Free energy of the Ising model with couplings of both signs on the square lattice with second neighbours

The infinite square lattice with second neighbours has a site at each integer (x,y). Sites that differ by (1,0) or (0,1) share a bond of type 1, and those that differ by (1,−1) or (1,1) share a bond of type 2. Each site has a spin + or −, and δᵢⱼ is 1 for equal spins and 0 otherwise. The Boltzmann weight has a factor (7/8)^δᵢⱼ for each bond of type 1 and 2^δᵢⱼ for each bond of type 2. Up to a shift of the energy's zero, that is H = −ΣJσᵢσⱼ with βJ₁ = −0.067 and βJ₂ = 0.347. Z sums these weights on a box of N sites with free boundaries. Bound p = lim (ln Z)/N, which is −βf per site.

Bounds are rounded outwards (lower ones down, upper ones up). Gaps and percentages come from the printed numbers, unless stated otherwise.

Label sublattices by x + y mod 2, and give the states +, − independent probabilities (18/19, 1/19) on sublattice 0; (1/19, 18/19) on sublattice 1. By Gibbs–Bogoliubov, p is at least any state's entropy plus its mean log weight, here 0.2062 + 0.1994 ln(7/8) + 1.8006 ln 2, so p ≥ 1.4276.

Order the sites by y, then x, and write the weight as a product of one factor W per site, which depends on that site and on a few earlier ones, its shield. Summing over the last site turns its W into a number R(shield), and so on backwards, so each site multiplies Z by between min R and max R. Moving a positive factor from some sites in one W to their translates in another leaves p unchanged, and can make R more even. Site 0 is the origin, and its shield is the first k of 1, 2, … = (−1,0), (1,−1), (0,−1), (−1,−1), (−2,0), (2,−1), (3,−1), (−3,0), (−4,0), (4,−1), (5,−1), (−5,0), (6,−1). Shield states are listed up to reversing all spins.

With nothing moved, only the sites that interact with site 0 matter.
W = (7/8)^(δ₀₁ + δ₀₃) · 2^(δ₀₂ + δ₀₄), so R(++++) = 49/16 + 1 = 65/16, R(+++−) = R(+−++) = 49/32 + 2 = 113/32, R(++−+) = R(+−−−) = 7/2 + 7/8 = 35/8, R(++−−) = R(+−−+) = 2×7/4 = 7/2, R(+−+−) = 49/64 + 4 = 305/64.
Hence 7/2 ≤ e^p ≤ 305/64, and 1.252 ≤ p ≤ 1.562.

At k = 5, move factors from 1,4 to 0,3; 2,4 to 0,5; 3,4 to 0,1; 4,5 to 2,0 and 3,5 to 2,1.
W = (7/8)^(δ₀₁ + δ₀₃) · 2^(δ₀₂ + δ₀₄) · (19/20)^(δ₀₁ + δ₀₃ − δ₁₄ − δ₃₄) · (19/15)^(δ₀₅ − δ₂₄) · (16/15)^(δ₀₂ − δ₄₅) · (24/23)^(δ₁₂ − δ₃₅), so R(+++++) = 3.883, R(++++−) = 3.847, R(+++−+) = 3.867, R(+++−−) = 3.920, R(++−++) = 4.328, R(++−+−) = R(+−−−+) = 2.947 + 0.875 = 3.822, R(++−−+) = 4.293, R(++−−−) = R(+−−++) = 3.828, R(+−+++) = 3.866, R(+−++−) = 1.531 + 2.994 = 4.525, R(+−+−+) = 3.890, R(+−+−−) = 4.511, R(+−−+−) = 3.943, R(+−−−−) = 3.975.
Hence, rounding outwards, 3.822 ≤ e^p ≤ 4.526, and 1.340 ≤ p ≤ 1.510.

Next, arbitrary moved factors are optimized for each side separately, the lower one by a local search. The upper bound is then the Markov entropy decomposition, which replaces the entropy per site by that of a site given its shield. Gaps are relative to Δ = p − 1.2528, the gain over uniformly random states, which is 0.182 at the midpoint of the best bounds.
k | shield states | p ≥ | p ≤ | gap/Δ | time
4 | 8 | 1.275 | 1.504 | 126% | 0.08 s
5 | 16 | 1.350 | 1.479 | 71% | 0.09 s
6 | 32 | 1.351 | 1.463 | 62% | 0.09 s
7 | 64 | 1.378 | 1.453 | 41% | 0.1 s
9 | 256 | 1.385 | 1.450 | 36% | 0.2 s
11 | 1,024 | 1.403 | 1.443 | 22% | 1 s
13 | 4,096 | 1.408 | 1.441 | 18% | 21 s

Adding (−2,0) at k = 5 divides the gap by 1.8, while adding (2,−1) at k = 6 removes 13% of it. No lower bound in the table beats the product state's, so the result is 1.4276 ≤ p ≤ 1.441. The Bethe approximation, 1.4363, is not excluded by the bounds. At k = 9, the upper bound is 1.562 with nothing moved, no better with one-site factors, 1.453 with pairs, no better with triples and 1.450 with four-site factors, as with all factors. Leaving one site that doesn't interact with site 0 out of the k = 9 shield raises the unrounded upper bound by these shares of Δ: (−2,0) 13%, (2,−1) 7.3%, (3,−1) 7.5%, (−3,0) 1.6%, (−4,0) under 0.001%.

The local distribution that attains the k = 13 upper bound has, uncertified, ⟨δᵢⱼ⟩ = 0.167 on type 1 and ⟨δᵢⱼ⟩ = 0.857 on type 2, against 0.100 and 0.900 in the product state. With the weight 2^(δᵢⱼ) changed to w^(δᵢⱼ), w = 8/5 gives p ≤ 1.1039 and w = 5/2 gives p ≤ 1.8511. As p is convex in ln w, with slope 2⟨δᵢⱼ⟩ on type 2, chords to p ≥ 1.4276 prove 0.72 ≤ ⟨δᵢⱼ⟩ ≤ 0.95, averaged over bonds of type 2.